A moment hierarchy for spins 1 on a Möbius ladder with 7 rungs

All 14 sites have spin s = 1. H = Σ J Sᵢ·Sⱼ over 21 bonds:
J = 1 on the path 1–2–…–14, 1–8, 1–14, 2–9, 3–10, 4–11, 5–12, 6–13, 7–14
It has 4,782,969 states and 28 site symmetries. Enclose its ground-state energy E₀.

Bounds are rounded outwards (lower ones down, upper ones up). Gaps and percentages come from the printed bounds.

Luttinger–Tisza. The matrix J has det(x − J) = (x + 3)(x − 3)(x³ − 2x² − x + 1)²(x³ + 2x² − x − 1)². Its lowest eigenvalue is −3, so J + μ ⪰ 0 for μ = 3. Then H + ½Σ μSᵢ² is a sum of squares, and E₀ ≥ −½Σ μ s(s+1) = −½(14×3×2) ≥ −42.000. With s² instead, unentangled states have ⟨H⟩ ≥ −21.000.

Or split H into solvable pieces and their symmetry images, and add up the minima. S(A) sums the spins on the sites A:
  0.5 S₁·S(2,8,14) ≥ −0.5×1×(3 + 1) = −2 [14 images]
Pairs in several pieces get their full J: 2×0.5 = 1 on 1–2, 1–8 (and pairs equivalent by symmetry). So E₀ ≥ −14×2 = −28. Luttinger–Tisza's optimum would make 0.5 S₁·S(2,8,14) ≈ −3.0, below its minimum.

Singlets on 1–14, 2–9, 3–10, 4–11, 5–12, 6–13, 7–8 give E₀ ≤ −7×2 = −14.

Matrix-product states of spin 0 keeping 10, 30, 100 and 300 multiplets (2 s) certify E₀ ≤ −26.461, −26.564, −26.567 and −26.567. From below, minimize ⟨H⟩ over moments that obey ⟨O†O⟩ ≥ 0 for O in a growing span of operators, and two commutator conditions that any ground state meets. Quadratics are Sᵢ·Sⱼ, Sᵢ×Sⱼ and the symmetric traceless tensors SᵢᵃSⱼᵇ (also with i = j). Gaps are relative to the best trial energy, −26.567:
  the identity and the 14 spins, which is Luttinger–Tisza with the best μ (7 moments, <0.1 s): E₀ ≥ −42.000, gap 58%
  + quadratics on the 21 bonds (58 moments, <0.1 s): E₀ ≥ −27.156, gap 2.2%
  + quadratics on 49 pairs within distance 2 (148 moments, 0.1 s): E₀ ≥ −26.938, gap 1.4%
  + quadratics on all 91 pairs (194 moments, 0.3 s): E₀ ≥ −26.801, gap 0.88%
  + ⟨[H, Sᵢ·Sⱼ×Sₖ]⟩ = 0 (194 moments, 0.2 s): E₀ ≥ −26.795, gap 0.86%
  + ⟨[O†, [H, O]]⟩ ≥ 0 (194 moments, 0.8 s): E₀ ≥ −26.724, gap 0.59%
  + Sᵢ(Sⱼ·Sₖ) and Sᵢ·Sⱼ×Sₖ on connected sites (711 moments, 2 s): E₀ ≥ −26.608, gap 0.15%
So −1.9006 ≤ E₀/14 ≤ −1.8976. Entanglement gains at least −21 + 26.567 = 5.567, and the enclosure's width, 0.041, is 0.74% of that.

The quadratics gain 15.199 in reaching −26.801. That bound falls to −27.814 (7% of the gain lost) without Sᵢ·Sⱼ, falls to −32.044 (34% of the gain lost) without Sᵢ×Sⱼ and falls to −26.804 (under 1% of the gain lost) without the tensors.

Uncertified mean ⟨Sᵢ·Sⱼ⟩ in the last relaxation (trial state in brackets):
  distance 1: −1.247 (−1.246) on 14 pairs like 1–2, −1.307 (−1.304) on 7 pairs like 1–8
  distance 2: 0.816 (0.820) on 14 pairs like 1–3, 0.922 (0.924) on 14 pairs like 1–7
  distance 3: −0.750 (−0.759) on 14 pairs like 1–4, −0.815 (−0.822) on 14 pairs like 1–6
  distance 4: 0.727 (0.734) on 14 pairs like 1–5
The pieces' gap of 5.4% arises as the trial state's unrounded correlations give 0.5 S₁·S(2,8,14) ≈ −1.90 against −2.

With ⟨H⟩ at most the trial energy, quadratics and commutators certify that in any ground state ⟨Sᵢ·Sⱼ⟩, averaged over the 14 pairs like 1–2, is in [−1.28, −1.214], below the unentangled limit −1. Likewise S(S+1) ≤ 0.9, so the total spin is 0. As no loop is frustrated, Lieb–Mattis agrees.